Temple's bound or Lehmann's? Two empty orbitals and three lone pairs of the molecule CCC=N with its C3–N bond stretched to 2.75 Å

The molecule C₃H₇N (SMILES CCC=N, with its heavy atoms numbered from the left), with its C3–N bond stretched from 1.25 to 2.75 Å. We keep 6 electrons in 5 localized RHF/6-31G orbitals, and freeze the other 26. Filled in the mean field: 1 = sp(C3), 2 = s(N), 3 = p(N). Empty: 4 = p(C3), 5 = p′(N).
H = Σ h_pq E_pq + ½ Σ (pq|rs) (E_pq E_rs − δ_qr E_ps), where E_pq = a†_p↑ a_q↑ + a†_p↓ a_q↓. It is defined by these rounded integrals, in millihartree, with h_pq = h_qp and (pq|rs) = (qp|rs) = (rs|pq). Any others are small, and are set to zero.
h11 = −2003, h22 = −3107, h33 = −2674, h44 = −1598, h55 = −2739, h12 = −38, h14 = 1, h15 = 164, h24 = −1, h25 = 70, h34 = 38
(11|11) = 627, (11|22) = 248, (11|33) = 235, (11|44) = 527, (11|55) = 269, (22|22) = 751, (22|33) = 635, (22|44) = 193, (22|55) = 652, (33|33) = 664, (33|44) = 185, (33|55) = 614, (44|44) = 606, (44|55) = 209, (55|55) = 704
(12|12) = 4, (13|13) = 1, (14|14) = 65, (15|15) = 29, (23|23) = 110, (25|25) = 111, (34|34) = 1, (35|35) = 34, (45|45) = 3
(11|12) = 2, (11|15) = 73, (11|25) = −35, (11|34) = 9, (22|12) = −2, (22|15) = −68, (22|25) = 2, (22|34) = −19, (33|12) = −1, (33|15) = −63, (33|25) = −3, (33|34) = −20, (44|12) = −2, (44|15) = 69, (44|25) = −23, (44|34) = 11, (55|12) = 1, (55|15) = −71, (55|25) = −10, (55|34) = −17
(12|15) = −1, (12|25) = −19, (13|14) = 3, (13|35) = −6, (13|45) = 1, (14|23) = 5, (14|24) = −2, (14|35) = −1, (14|45) = 12, (15|25) = −2, (15|34) = 5, (23|24) = −5, (23|35) = −3, (25|34) = −1, (35|45) = −2

The aim is a narrow proved window on the lowest singlet level. The exact low levels and their states were computed first, by diagonalization. No proof relies on them, but they were used to pose the problem, and help to choose where to start, which bounds to try or keep and when to stop. A ket such as |22u0d⟩ is the normalized, spin-adapted configuration with those occupations n1, n2, …, where u and d are single electrons that raise and lower the running spin by ½ (Condon–Shortley phases, creators in orbital order). Numbers are shown rounded, so 0.00 need not be exactly zero, and bounds are rounded outwards. Any number whose inputs aren't all shown comes from unrounded values, and a list of the lowest or largest may stop within a tie.

Setting up
E₁ ≤ E₂ ≤ … are the levels of H on the 50 singlet configurations of 6 electrons.
Measure energies from ⟨u2dud|H|u2dud⟩ = −9267.5. The mean field of |u2dud⟩, F_pq = h_pq + Σ_r n_r [(pq|rr) − ½(pr|rq)], has F11 = −214, F22 = −740.5, F33 = −166, F44 = −22.5, F55 = −135, F12 = −39, F15 = 51, F25 = 8 and F34 = −8, with the rest at most 1 in size.
The lowest diagonal energies:
  ⟨22u0d|H|22u0d⟩ = F11 − F44 + ½(11|11) + ½(44|44) − (11|44) − 1.5(13|13) + ½(14|14) + 1.5(35|35) − 1.5(45|45) = −214 + 22.5 + ½·627 + ½·606 − 527 − 1.5 + ½·65 + 1.5·34 − 1.5·3 = −24.5 (p(C3) → sp(C3))
  |22200⟩ at −16.5, |u2dud⟩ at 0, |22002⟩ at 39.5, |u2udd⟩ at 121

A trial state for E₁
Let ψ be the normalized lowest state in a trial space of selected configurations, with the mean μ (an upper bound), the residual r = (H − μ)ψ and the variance σ² = |r|². Select |u2dud⟩. Then μ = 0.0 and σ² = 18300. Adding a configuration f, with residual r and Δ = H_ff − μ, should lower μ by the second-order gain √(Δ²/4 + r²) − Δ/2 ≈ r²/Δ. Each addition cancels its share of σ², but brings new residuals.
Candidates to add:
  |22200⟩: r = −4, Δ = −16.5, gain 17, share 0.09%
  |22ud0⟩ (p′(N) → sp(C3)): r = −106, Δ = 327.5, gain 31, share 61%
  |22u0d⟩: r = −0.71, Δ = −24.5, gain 25, share 0.003%
  |2udud⟩: r = 38, Δ = 757.5, gain 1.9, share 8%
  |u2udd⟩: r = 60, Δ = 121, gain 25, share 20%
Add |22ud0⟩, |2udud⟩ and |u2udd⟩, the best three of these for μ. Then μ = −86.37 and σ² = 4350. Choosing by gain gives μ = −84.9, σ² = 5750. If the first level is E and the second is at least β > μ, then ⟨(H − E)(H − β)⟩ ≥ 0 gives Temple's bound E ≥ μ − σ²/(β − μ), whose last term is the loss.

How many states to follow
The eigenvalues θ₁ ≤ θ₂ ≤ … of H in a trial space of selected configurations (Ritz values) bound the levels from above. Their unit vectors φ_k, with the largest coefficient positive, have residuals r_k = (H − θ_k)φ_k outside that space. Select |22u0d⟩, |22200⟩, |u2dud⟩, |22002⟩, |22ud0⟩, |2udud⟩, |u2udd⟩ and |02u2d⟩. Their matrix's lower triangle:
  |22u0d⟩: −24.5
  |22200⟩: 0, −16.5
  |u2dud⟩: −0.71, −4, 0
  |22002⟩: 0, 34, 3, 39.5
  |22ud0⟩: 0, 0, −106, −2.8, 327.5
  |2udud⟩: 0.71, 1, 38, 0, 12, 757.5
  |u2udd⟩: −1.2, 10.4, 59.8, 1.7, 139.6, 0, 121
  |02u2d⟩: 65, 0, −0.71, 0, 0, 0, −1.2, 358.5
The lowest Ritz values are −87.5, −35.2, −31.6, 55.1 and 123.5, and |r₁|² = 4370. As no β can pass θ₂, Temple's bound for φ₁ must lose at least 4370/52.3 = 83. Lehmann's bound is Temple's for m states at once. If level m + 1 is at least β > θ_m, then levels 1 to m are at least the eigenvalues, in order, of the matrix L_kl = θ_k δ_kl − r_k·r_l/√((β − θ_k)(β − θ_l)).
Up to E₅, the exact levels have gaps of over 25 above E₁, E₃ and E₄. A proof was sought for each. To show Lehmann's bound, the gap above E₃ was picked, by comparing the results for two or more states. So follow three states.

A lower bound on E₄
The bootstrap with a penalty was tried first, without success. Gershgorin's theorem, with positive weights w, comes from a square (w_g c_f ± w_f c_g)² in the amplitudes of each two coupled configurations. Outside a chosen model space, it puts H above the diagonal matrix G_f = H_ff − R_f/w_f, with R_f = Σ |H_fg| w_g over the others outside. If the model space has m configurations, then by min-max level m + 1 is at least the lowest row G_f.
Take |u2dud⟩, |22200⟩ and |22u0d⟩ as the model space. Equal weights give:
  |22002⟩: 39.5 − (110 to |20202⟩ + 65 to |02022⟩ + 17 to |u202d⟩ + 51.9 to 13 others) = −204.4
  |u2udd⟩: 121 − (139.6 to |22ud0⟩ + 34 to |2uudd⟩ + 25.7 to |u220d⟩ + 109 to 18 others) = −187
The other 45 rows are at least −169. So E₄ ≥ −205. No weights can lift every row above a configuration's second-order energy, the lowest root of t = H_ff − Σ H_fg²/(H_gg − t), since each neighbour g needs w_g ≥ |H_fg| w_f/(H_gg − t). The lowest root, for |22002⟩, is t = 39.5 − 110²/(774.5 − t) − 65²/(428.5 − t) − 17²/(631.5 − t) − … = 12. The true limit for weights is 2 (computed), the lowest level outside the model space if every coupling is made negative. To reach a target t, start at w = 1 and keep raising each weight to the first whole number above R_f/(H_ff − t).
Take the target t = 0, which bisection finds to be the highest multiple of 5 that weights of up to 200 reach. 10 rows fall short, the worst needing 244/39.5 = 6.2 for |22002⟩, 308/121 = 2.5 for |u2udd⟩ and 255/147.5 = 1.7 for |u22d0⟩. The weights settle at 102 for |22002⟩; 38 for |u2udd⟩; 24 for |02022⟩; 22 for |22ud0⟩; 16 for |20202⟩; 13 for |u202d⟩; 12 for |udud2⟩; 2 to 11 for 24 more; 1 elsewhere. For example:
  |22002⟩: 39.5 − (110·16 to |20202⟩ + 65·24 to |02022⟩ + 691 to 14 others)/102 = 0.2
  |u2udd⟩: 121 − (139.6·22 to |22ud0⟩ + 26·11 to |u220d⟩ + 1216 to 19 others)/38 = 1
So E₄ ≥ 0.

Trial states for E₁
Select |22u0d⟩, |22200⟩, |u2dud⟩, |22002⟩, |22ud0⟩, |2udud⟩, |u2udd⟩ and |02u2d⟩, and follow three states. Then θ = (−87.5, −35.2, −31.6) and |r|² = (4370, 1170, 7770). Here φ₁ = 0.79|u2dud⟩ − 0.47|u2udd⟩ + 0.36|22ud0⟩ + 0.13|22200⟩ + …; φ₂ = 0.99|22u0d⟩ − 0.16|02u2d⟩ − 0.01|22200⟩ + 0.01|u2udd⟩ + …; φ₃ = 0.89|22200⟩ − 0.43|22002⟩ − 0.12|u2dud⟩ − 0.06|22ud0⟩ + …. With β = 0, L11 = −87.5 − 4370/87.5 = −137, L22 = −35.2 − 1170/35.2 = −68.4, L33 = −31.6 − 7770/31.6 = −277, L12 = 34.1/√(87.5·35.2) = 0.61, L13 = −537/√(87.5·31.6) = −10 and L23 = 56.3/√(35.2·31.6) = 1.7. Its eigenvalues give E₁ ≥ −278, E₂ ≥ −137 and E₃ ≥ −69. From here, aim for a window of at most 2 on E₁.
Large residuals:
  |20202⟩: H_ff = 774.5, r₁ = 10, r₂ = −0.52, r₃ = 0.89·111 − 0.425·110 + 0.0056 = 52
  |u2d20⟩: H_ff = 555.5, r₁ = −0.37, r₂ = −0.163·104 − 0.987·12 + 0.00067 = −29, r₃ = −0.21
  |02220⟩: H_ff = 360.5, r₁ = 8.7, r₂ = −0.49, r₃ = 0.89·65 − 0.12·3 + 0.056·4.2 + 0.043·1.7 = 58
  |02202⟩: H_ff = 1440.5, r₁ = −2.6, r₂ = −0.19, r₃ = 0.89·29 − 0.43 + 0.043·8.7 + 0.12·3 = 26
  |02ud2⟩: H_ff = 485.5, r₁ = 0.79·34 + 0.36·29 + 0.47·15 − 0.040·4.2 + … = 44, r₂ = 0.08, r₃ = −8.2
  |02022⟩: H_ff = 428.5, r₁ = −11, r₂ = 0.25, r₃ = −0.43·65 + 0.12·4 + 0.043·10 = −27
This step's goal is to bring the window on E₁ below 1.8. Steps of up to five configurations were tried, but the best of each size falls short of that, so settle for a smaller one. Add |20202⟩, |02220⟩ and |02ud2⟩, the best three of these for the window on E₁. Then θ = (−91.3, −45.8, −35.2) and |r|² = (2130, 2090, 1170). With β = 0, L11 = −91.25 − 2130/91.25 = −114.6, L22 = −45.8 − 2090/45.8 = −91.4, L33 = −35.24 − 1169.3/35.24 = −68.42, L12 = 147/√(91.25·45.8) = 2.3, L13 = 30.3/√(91.25·35.24) = 0.53 and L23 = −7.01/√(45.8·35.24) = −0.17. Its eigenvalues give E₁ ≥ −114.9, E₂ ≥ −92 and E₃ ≥ −68.5. Choosing by |r₃| gives θ = (−88.2, −46.5, −35.2), |r|² = (3840, 1840, 1170), E₁ ≥ −137.2.
Large residuals:
  |22020⟩: H_ff = 1569.5, r₁ = 9.4, r₂ = −2.1, r₃ = −0.02
  |2uudd⟩: H_ff = 677.5, r₁ = −24, r₂ = 2.0, r₃ = 1.5
  |20ud2⟩: H_ff = 1113.5, r₁ = 17, r₂ = −2.4, r₃ = −0.07
  |u220d⟩: H_ff = 344.5, r₁ = 31, r₂ = −12, r₃ = −0.12
  |u2d20⟩: H_ff = 555.5, r₁ = −0.37, r₂ = 0.15, r₃ = −29
  |02202⟩: H_ff = 1440.5, r₁ = 3.3, r₂ = 26, r₃ = 0.12
This step's goal is to bring the window on E₁ below 1.8. Steps of up to five configurations were tried, but the best of each size falls short of that, so settle for a smaller one. Add |2uudd⟩, |u220d⟩ and |02202⟩, the best three of these for the window on E₁. Then θ = (−94.4, −46.4, −35.2) and |r|² = (558, 1280, 1170). With β = 0, L11 = −94.358 − 558.3/94.36 = −100.275, L22 = −46.4 − 1280/46.4 = −74.0, L33 = −35.2 − 1170/35.2 = −68.4, L12 = −189/√(94.36·46.4) = −2.9, L13 = −11.5/√(94.36·35.2) = −0.20 and L23 = 0.973/√(46.4·35.2) = 0.024. Its eigenvalues give E₁ ≥ −100.6, E₂ ≥ −73.7 and E₃ ≥ −68.4. Choosing by |r₁| gives θ = (−94.4, −46.2, −35.2), |r|² = (580, 1660, 1170), E₁ ≥ −103.8.
The largest |r| are 29 on |u2d20⟩, 23 on |00222⟩ and 21 on |02022⟩. Totals above each cut:
  above 20: three configurations, gain 0.15, 1.3, 1.4, share 15%, 74%, 71%
  above 10: six configurations, gain 0.38, 1.5, 1.6, share 65%, 85%, 84%
  above 5: 13 configurations, gain 0.53, 1.7, 1.8, share 95%, 96%, 92%
  above 3: 21 configurations, gain 0.55, 1.7, 2.0, share 98%, 99.5%, 99%
Here the gains are second-order estimates, and the shares are parts of |r|², for each state in turn. This step's goal is to bring the window on E₁ below 1.8. Of the cuts on |r| that were tried (20, 10 and 5), take the highest that meets the goal. Add all above 10, and then any whose new residuals are above it, which takes the trial space from 14 to 22 configurations. Then θ = (−94.88, −48.23, −36.90) and |r|² = (50.8, 153, 216). With β = 0, L11 = −94.881 − 50.8/94.9 = −95.416, L22 = −48.2296 − 152.66/48.23 = −51.395, L33 = −36.90 − 216/36.9 = −42.8, L12 = −11.6/√(94.9·48.23) = −0.17, L13 = −1.69/√(94.9·36.9) = −0.029 and L23 = 0.626/√(48.23·36.9) = 0.015. Its eigenvalues give E₁ ≥ −95.42, E₂ ≥ −51.40 and E₃ ≥ −42.8.

Result
Here φ₁ = 0.77|u2dud⟩ − 0.48|u2udd⟩ + 0.37|22ud0⟩ + 0.16|22200⟩ + …; φ₂ = 0.92|22200⟩ − 0.29|22002⟩ − 0.16|02220⟩ − 0.14|u2dud⟩ + …; φ₃ = 0.98|22u0d⟩ − 0.18|02u2d⟩ + 0.05|u2d20⟩ − 0.01|udu2d⟩ + ….
So E₁ lies in [−95.42, −94.88], a window of 0.54. Also E₂ lies in [−51.4, −48.22] and E₃ lies in [−42.8, −36.9]. Diagonalization gives E₁ = −94.95, E₂ = −48.42, E₃ = −37.3 and E₄ = 14 (computed). Even with the exact E₂ as β, Temple's bound for φ₁ would lose 50.8/46 = 1.1.